7 repelling beads joined by 11 springs

Classical beads a to g move in a plane. Each of the springs ab, bc, be, bf, bg, cd, cf, de, dg, ef, fg has the energy r²/2, and each of the 21 pairs of beads adds 1/r³, r being their distance. Springs can cross. Enclose the lowest energy E₀.

Bounds are rounded outwards (lower ones down, upper ones up), the best c down, and energies in other dimensions up. Unless stated otherwise, gaps come from the printed bounds.

For any w > 0, 1/r³ ≥ m(w) − wr²/2 with m = (5/2)(w/3)^(3/5), and equality at w = 3/r⁵. Giving each pair a weight w leaves Σ m(w) plus a quadratic form in the positions, with the matrix Ω = L − L(w), where L is the springs' graph Laplacian and L(w) that of the weights. So Ω ⪰ 0 proves E₀ ≥ Σ m(w).

Equal weights. The degrees are 1, 5, 3, 3, 3, 4, 3, and det(λ − L) = λ(λ − 3)²(λ⁴ − 16λ³ + 87λ² − 180λ + 105). Its lowest nonzero root, 0.943, must cover the eigenvalue 7w of L(w), so w = 0.1347 (rounded down) and E₀ ≥ 8.15.

Paths. There are 11, 9, 1 pairs at graph distances D = 1, 2, 3. Try w = c/D⁵. By Cauchy–Schwarz a pair's r² is at most D times the sum of r² along a shortest path, so it loads each spring there by c/D⁴, shared equally among such paths. The loads, divided by c, are
ab: 1 + 4/16 + 1/81 = 1.2623
bc be bg: 1 + 2/16 + (1/3)/81 = 1.1291
cd de dg: 1 + (4/3)/16 + (1/3)/81 = 1.0874
bf cf ef fg: 1 + 1/16 = 1.0625
Loads up to 1 keep Ω ⪰ 0, so c ≈ 0.7922. The unrounded c gives m ≈ 1.1245, 0.1406, 0.0416 and E₀ ≥ 13.67. Testing Ω directly allows c = 0.8595, for 14.36.

Free weights. E is convex in the Gram matrix of the beads, so its minimum in 6 dimensions is easy to find, and its unrounded distances give the best w, here rounded down.
pairs | D | r | w | m | r in 2D
ab | 1 | 1.326 | 0.731 | 1.0716 | 1.32
bc be bg | 1 | 1.329 | 0.724 | 1.0654 | 1.23–2.02
bf | 1 | 1.225 | 1.08 | 1.3543 | 1.03
cd de dg | 1 | 1.327 | 0.728 | 1.0689 | 1.18–2.05
cf ef fg | 1 | 1.297 | 0.816 | 1.1447 | 1.11–1.14
ac ae ag | 2 | 2.434 | 0.0351 | 0.1733 | 2.28–3.30
af | 2 | 2.424 | 0.0358 | 0.1754 | 2.34
bd | 2 | 1.705 | 0.207 | 0.5026 | 2.14
ce cg eg | 2 | 1.669 | 0.231 | 0.5368 | 1.26–2.20
df | 2 | 1.648 | 0.246 | 0.5575 | 1.15
ad | 3 | 2.932 | 0.0138 | 0.0990 | 3.42
Ω has the diagonal 0.114, 0.81, 0.235, 0.349, 0.235, 0.19, 0.235, and exact elimination finds only the positive pivots 0.114, 0.176, 0.01, 0.007, 0.004, 0.004. So E₀ ≥ 15.72. Weights of 14 digits (<0.01 s) give 15.74, and with the best of 150 descents in 2D,
15.74 ≤ E₀ ≤ 18.21.

Relative to the upper bound, the gap is 55% with equal weights, 25% with paths, 21% with the best c and 14% with free weights. The relaxed optimum spans 4 dimensions (numerically), with Σx² = 5.35, 1.39, 1.39, 1.17 along its principal axes. The trial has Σx² = 8.01, 3.11. Of the gap, from unrounded values, 6.4% is the quadratic form Ω, and the tangents lose 93.6%, led by the rows of cd (25.7%), bc (23.2%) and ce (14.3%). The best energies found in 1D (30.54) and in 3D (16.37) obey the same bound.